Six quantum particles joined as a network of 9 bonds: bounds from springs

Six distinguishable particles of mass 1 move in the one-dimensional continuum at zero total momentum. They are bonded along 12, 14, 15, 23, 25, 34, 35, 45, 56, and H = Σpᵢ²/2mᵢ + Σ_bonds v(r), with ħ = 1. Bound the ground-state energy E for v = ln r and v = r⁴.

Bounds are rounded outwards (lower ones down, upper ones up), and the constants in their formulas in the safe direction. Percentages come from the printed numbers.

If the kinetic energy is at least Σap², with each p conjugate to its bond, then E is at least the sum of the lowest levels e(a) of ap² + v. The naive split divides each particle's 1/2m equally among its bonds. Any springs kr²/2 on the bonds give a split that wastes nothing: if their ground state has ⟨r²⟩ = (1/2)D on a bond, then a = kD²/2 and p = Σₗ⟨rₗ·r⟩pₗ/⟨r²⟩ (optimized Hall–Post). In the tables D, a and e are rounded down in turn, and sums count each bond of a row. For k = 1 the normal modes' z = ω² solve (z − 1)(z − 3)²(z − 5)(z − 6) = 0, and are 1, 3, 3, 5, 6, so Σω = ΣD ≈ 9.150.
bonds | naive a | D | a
12, 14, 23, 34 | 1/6 + 1/6 = 1/3 | 1.02456 | 0.52486
15, 25, 35, 45 | 1/6 + 1/10 = 4/15 | 0.94037 | 0.44214
56 | 1/10 + 1/2 = 3/5 | 1.28989 | 0.83190

For v = ln r, scaling gives e(a) ≥ −0.529838 + (ln a)/2. The best springs obey k ∝ 1/D, solved by iteration (0.05 s) and rounded.
bond | naive e | e at k = 1 | tuned k | D | a | e
12 (×4) | −1.0792 | −0.8522 | 0.9 | 1.06386 | 0.50930 | −0.8672
15 (×4) | −1.1908 | −0.9380 | 1 | 0.96111 | 0.46186 | −0.9161
56 | −0.7853 | −0.6219 | 0.58 | 1.65861 | 0.79778 | −0.6428
Summing over bonds gives E ≥ −9.8653 (naive), −7.7827 (k = 1) and −7.7760 (tuned k). Parabolas α + 4.34 kr²/2 that touch v lie above it, so envelope theory gives Σα + (1/2)Σω ≤ −10.6223 + 4.3182 × √4.34, and E ≤ −1.6263. A Gaussian with variances sD has ⟨H⟩ ≤ 1.0796/s + 4.5 ln s − 5.4191, so E ≤ −7.3427 at s = 0.24. Write it as exp(−ρ²/4s). Any function of this hyperradius ρ sees at most −0.86368∇² + 9 ln ρ − 11.702 in 5 dimensions, the operator that reproduces those terms, so E ≤ −7.4787. A sum of 50 Gaussians reaches −7.5970 (13 s).
Thus −7.7760 ≤ E ≤ −7.5970. Relative to ⟨T⟩ = 4.5, the three splits fall short by 50%, 4.1% and 4.0%, and the envelope misses by 133%. Tuning the springs closes 4% of the gap left at k = 1.

For v = r⁴, scaling gives e(a) ≥ 1.06036 a^(2/3). The best springs obey k ∝ D, solved by iteration (0.05 s) and rounded.
bond | naive e | e at k = 1 | tuned k | D | a | e
12 (×4) | 0.5097 | 0.68994 | 0.86 | 1.11558 | 0.53514 | 0.69892
15 (×4) | 0.4393 | 0.61540 | 0.8 | 1.03681 | 0.42998 | 0.60406
56 | 0.7543 | 0.93792 | 1 | 1.30067 | 0.84587 | 0.94839
Summing over bonds gives E ≥ 4.5503 (naive), 6.15928 (k = 1) and 6.16031 (tuned k). Parabolas α + 1.89 kr²/2 that touch v lie below it, so envelope theory gives Σα + (1/2)Σω ≥ −1.4553 + 4.2280 × √1.89, and E ≥ 4.3572. A Gaussian with variances sD has ⟨H⟩ ≤ 1.0571/s + 32.910 s², so E ≤ 6.2848 at s = 0.252. Functions of its hyperradius see at most −0.84568∇² + 0.94029 ρ⁴ in 5 dimensions, so E ≤ 6.2278. A sum of 50 Gaussians reaches 6.2006 (2.0 s).
Thus 6.16031 ≤ E ≤ 6.2006. Relative to the best upper bound, the three splits fall short by 27%, 0.67% and 0.65%, and the envelope misses by 30%. Tuning the springs closes 2% of the gap left at k = 1.